Density-matrix conditions for a 12-site piece of the triangular lattice in the Hubbard model

The sites, with one orbital each, lie on a triangular grid:

           1
 2   3   4
   5   6   7   8
             9  10  11
                  12

The 18 nearest-neighbour bonds are 2–3–4, 5–6–…–12, 1–4, 2–5, 3–5, 3–6, 4–6, 4–7, 7–9, 8–10 and 10–12. The Hamiltonian is H = −t Σ hᵢⱼ + U Σ nᵢ↑nᵢ↓, where hᵢⱼ = Σσ (c†ᵢσ cⱼσ + h.c.) hops along a bond. Here t = 1 and U = 12, so energies are in units of t.

We bound E₀, the lowest energy of this finite lattice model with 11 electrons and any spin, by minimizing ⟨H⟩ under conditions that every two-electron density matrix obeys. The dual solutions are verified in interval arithmetic.

Bounds are rounded outwards (lower ones down, upper ones up). Gaps, gains and their percentages come from the printed numbers.

The one-electron levels are −3.393, −2.711, −1.644, −1.027, −0.167, 0.675, 0.760, 1 (twice), 1.549, 1.767 and 2.191, so 11 free electrons leave an open shell, with one in the orbital at 0.675. The best determinant found, with Sᶻ = 3/2, gives E₀ ≤ −4.031 and a Lanczos vector of spin 1/2 over 731,808 determinants gives E₀ ≤ −5.739, a correlation energy of 1.708.

Averaged over spin rotations and the four permutations of the sites that preserve H, the one- and two-electron density matrices have 2967 distinct entries, which fix ⟨H⟩ and are tied by ⟨Σnᵢ⟩ = 11 and ⟨c†c(Σnᵢ − 11)⟩ = 0. Condition D asks for ⟨A†A⟩ ≥ 0 for every combination A of products cc, which gives blocks of 78 singlet and 66 triplet pairs. Alone, it lets all 55 electron pairs take the ground state of two electrons with the one-body terms divided by 10. That energy is at least −0.6197 for a singlet and −0.6104 for a triplet, so E₀ ≥ 55×(−0.6197) = −34.0835. This puts 8.69 electrons in one orbital.

Q does the same for c†c†, and G for c†c less a constant, with 144 charge and 144 spin operators. T1 and T2 ask for ⟨A†A + AA†⟩ ≥ 0 with A made of ccc or of c†cc, in which three-electron terms cancel. Here their terms lie on at most two sites or on one of the 28 connected triples. Symmetry splits the blocks further.

conditions | largest block | seconds | E₀ ≥ | gap/correlation energy
DQ | 57 | 10 | −12.355 | 387%
DG | 102 | 15 | −8.457 | 159%
DQG | 102 | 16 | −8.177 | 143%
DQG + T1 | 133 | 17 | −7.264 | 89%
DQG + T2 terms within a bond | 102 | 14 | −7.803 | 121%
DQG + T2 terms on any two sites | 286 | 19 | −7.132 | 82%
DQG + T1 + T2 | 409 | 53 | −6.707 | 57%

The optima found violate the missing conditions by these lowest eigenvalues, for A with a unit vector of coefficients over distinct products of spin orbitals.

optimum | Q (singlet, triplet) | G (charge, spin) | T1 (spin ½, 3/2) | T2 (spin ½, 3/2)
D | −4.3, −4.3 | −18, −39 | −3.4, −2.7 | −22, −21
DQ | imposed | −0.85, −1.1 | −0.17, −0.099 | −1.0, −1.1
DG | −0.13, −0.018 | imposed | −0.11, −0.051 | −0.14, −0.11
DQG | imposed | imposed | −0.10, −0.044 | −0.15, −0.10
DQG + T1 | imposed | imposed | imposed | −0.070, −0.083

A most violated T2 operator at the DQG optimum has 1%, 65% and 34% of its weight on one, two and three sites. Of the 1.470 that T1 and T2 gain together, T1 alone brings 62% and T2 within bonds 25%. Taking one block out of DQG lowers its unrounded bound by 1.806 for D's singlets, 0.650 for G's spin block, 0.276 for Q's singlets and 0.110 for G's charge block, and by under 0.001 for D's triplets or Q's triplets. Some of the uncertified optimal moments compare with the symmetry-averaged trial state's as follows.

moment | DQ | DQG | all five | trial state
⟨n₁⟩ | 0.953 | 0.969 | 0.981 | 0.990
⟨n₂⟩ | 0.928 | 0.938 | 0.953 | 0.986
⟨n₃⟩ | 0.899 | 0.895 | 0.885 | 0.978
⟨n₄⟩ | 0.919 | 0.905 | 0.902 | 0.944
⟨n₅⟩ | 0.915 | 0.917 | 0.917 | 0.982
⟨n₁↑n₁↓⟩ | 0.007 | 0.006 | 0.009 | 0.010
⟨n₂↑n₂↓⟩ | 0.006 | 0.009 | 0.013 | 0.015
⟨n₃↑n₃↓⟩ | 0.005 | 0.012 | 0.020 | 0.023
⟨n₄↑n₄↓⟩ | 0.011 | 0.016 | 0.025 | 0.025
⟨n₅↑n₅↓⟩ | 0.006 | 0.011 | 0.017 | 0.018
⟨h₁₄⟩ | 1.039 | 0.576 | 0.525 | 0.551
⟨h₂₃⟩ | 0.885 | 0.578 | 0.500 | 0.558
⟨h₂₅⟩ | 0.802 | 0.567 | 0.483 | 0.327
⟨h₃₄⟩ | 0.626 | 0.526 | 0.495 | 0.277
⟨h₃₅⟩ | 0.724 | 0.514 | 0.483 | 0.106
⟨S₁·S₄⟩ | −1.243 | −0.416 | −0.414 | −0.526
⟨S₂·S₃⟩ | −0.886 | −0.298 | −0.256 | −0.582
⟨S₂·S₅⟩ | −0.721 | −0.303 | −0.268 | −0.242
⟨S₃·S₄⟩ | −0.361 | −0.165 | −0.145 | −0.086
natural occupation 5 | 1.553 | 1.117 | 1.046 | 1.159
natural occupation 6 | 0.475 | 0.730 | 0.784 | 0.937
natural occupation 7 | 0.418 | 0.699 | 0.734 | 0.797

As the electron number N varies, the first three rungs give these lower bounds.

N | best determinant | trial spin | E₀ ≤ | DQ | DG | DQG | last gap/correlation energy
7 | −8.554 | 1/2 | −11.772 | −14.968 | −12.630 | −12.450 | 21%
8 | −7.942 | 0 | −11.343 | −15.527 | −12.553 | −12.283 | 28%
9 | −7.028 | 1/2 | −10.309 | −15.369 | −12.006 | −11.635 | 40%
10 | −5.738 | 0 | −8.284 | −14.335 | −10.778 | −10.311 | 80%
11 | −4.031 | 1/2 | −5.739 | −12.355 | −8.457 | −8.177 | 143%
12 | −2.309 | 0 | −3.112 | −8.253 | −4.298 | −4.120 | 126%
13 | 7.607 | 1/2 | 6.525 | 0.875 | 2.178 | 4.394 | 197%